Two proposed lower bounds for three attracting masses, 1, 1 and 5

In the 3D continuum (ħ = 1), three particles with masses 1, 1 and 5 have
H = p₁²/2 + p₂²/2 + p₃²/10 − 1/r₁₂ − 2/r₁₃ − 2/r₂₃.
E is the bottom of the spectrum at zero total momentum, with no exchange symmetry imposed.
Test these claims.
(a) Replace each −g/r by its tangent in r², −3g/(2d) + gr²/(2d³), with g/d³ = 0.3mᵢmⱼ. All six modes then have frequency √2.1, so E ≥ 3√2.1 − 1.5·(0.3^(1/3) + 6^(1/3) + 6^(1/3)).
(b) With reduced masses 1/2, 5/6 and 5/6, no pair can lie below its own ground state, so E ≥ −1/4 − 5/3 − 5/3.

Final and intermediate bounds are rounded outwards (lower ones down, upper ones up) unless marked otherwise, with their coefficients rounded in the safe direction. The gap comes from the printed bounds.

1. A trial state. Any state's mean energy bounds E from above. Put r₁₂ = x + y, r₁₃ = x + z, r₂₃ = y + z, with volume r₁₂r₁₃r₂₃ dx dy dz. For the weight exp(−αx − βy − γz), let Π = αβγ. In units of 1/Π³, the overlap (the integral of 1) is 2(α + β + γ)(αβ + αγ + βγ) − 4Π, and the integral of 1/r₁₂ is 2α²β² + (α + β + γ)Π. By parts, ψ = e^(−F) has ⟨p²⟩ = ⟨∇²F⟩/2. Take ψ = exp(−r₁₂/2 − 3r₁₃/2 − 3r₂₃/2).
ψ² has (α, β, γ) = (4, 4, 6), Π = 96 and overlap 2·14·64 − 4·96 = 1408. 1/r₁₂ gives 2·16² + 1344 = 1856, 1/r₁₃ gives 2·24² + 1344 = 2496 and 1/r₂₃ gives 2·24² + 1344 = 2496.
Then p₁² gives (1/2)·1856 + (3/2)·2496 = 4672, p₂² gives (1/2)·1856 + (3/2)·2496 = 4672 and p₃² gives (3/2)·2496 + (3/2)·2496 = 7488. The kinetic energy is (1/2)·4672 + (1/2)·4672 + 0.1·7488 = 5420.8 and the net attraction is 1856 + 2·2496 + 2·2496 = 11840.
Multiplying the exponents by λ gives ⟨H⟩ ≤ 3.85λ² − 8.4090λ. At λ ≈ 1.092, E ≤ −8.4090²/(4·3.85) ≤ −4.591.

2. A bound that holds. Each of these momenta is conjugate to its pair's separation, and is squared using p₁ + p₂ + p₃ = 0:
k₁₂ = p₁/2 − p₂/2, k₁₂² = p₁²/2 + p₂²/2 − p₃²/4
k₁₃ = 5p₁/6 − p₃/6, k₁₃² = 5p₁²/6 − 5p₂²/36 + p₃²/6
k₂₃ = 5p₂/6 − p₃/6, k₂₃² = −5p₁²/36 + 5p₂²/6 + p₃²/6
The kinetic energy is at least 2k₁₂²/7 + 18k₁₃²/35 + 18k₂₃²/35, term by term:
p₁²: (1/2)(2/7) + (5/6)(18/35) − (5/36)(18/35) = 1/2
p₂²: (1/2)(2/7) − (5/36)(18/35) + (5/6)(18/35) = 1/2
p₃²: −(1/4)(2/7) + (1/6)(18/35) + (1/6)(18/35) = 0.1
As ak² − g/r ≥ −g²/(4a), E ≥ −(1/(2/7) + 2·4/(18/35))/4 = −343/72 ≥ −4.764.

3. The claims.
(a) comes to −2.109 (rounded down), and is false: the trial state lies at least 2.482 below it. −1/r is concave in r², so its tangents lie above it, and the number is an upper bound.
(b) comes to −3.584 (rounded down), and is false: the trial state lies at least 1.007 below it. At zero total momentum the pairs' kinetic energies add up to the total only with the weights (mᵢ + mⱼ)/7, which are 2/7, 6/7 and 6/7.

Result: −4.764 ≤ E ≤ −4.591. The gap is 3.8% of the trial state's total binding, 4.591.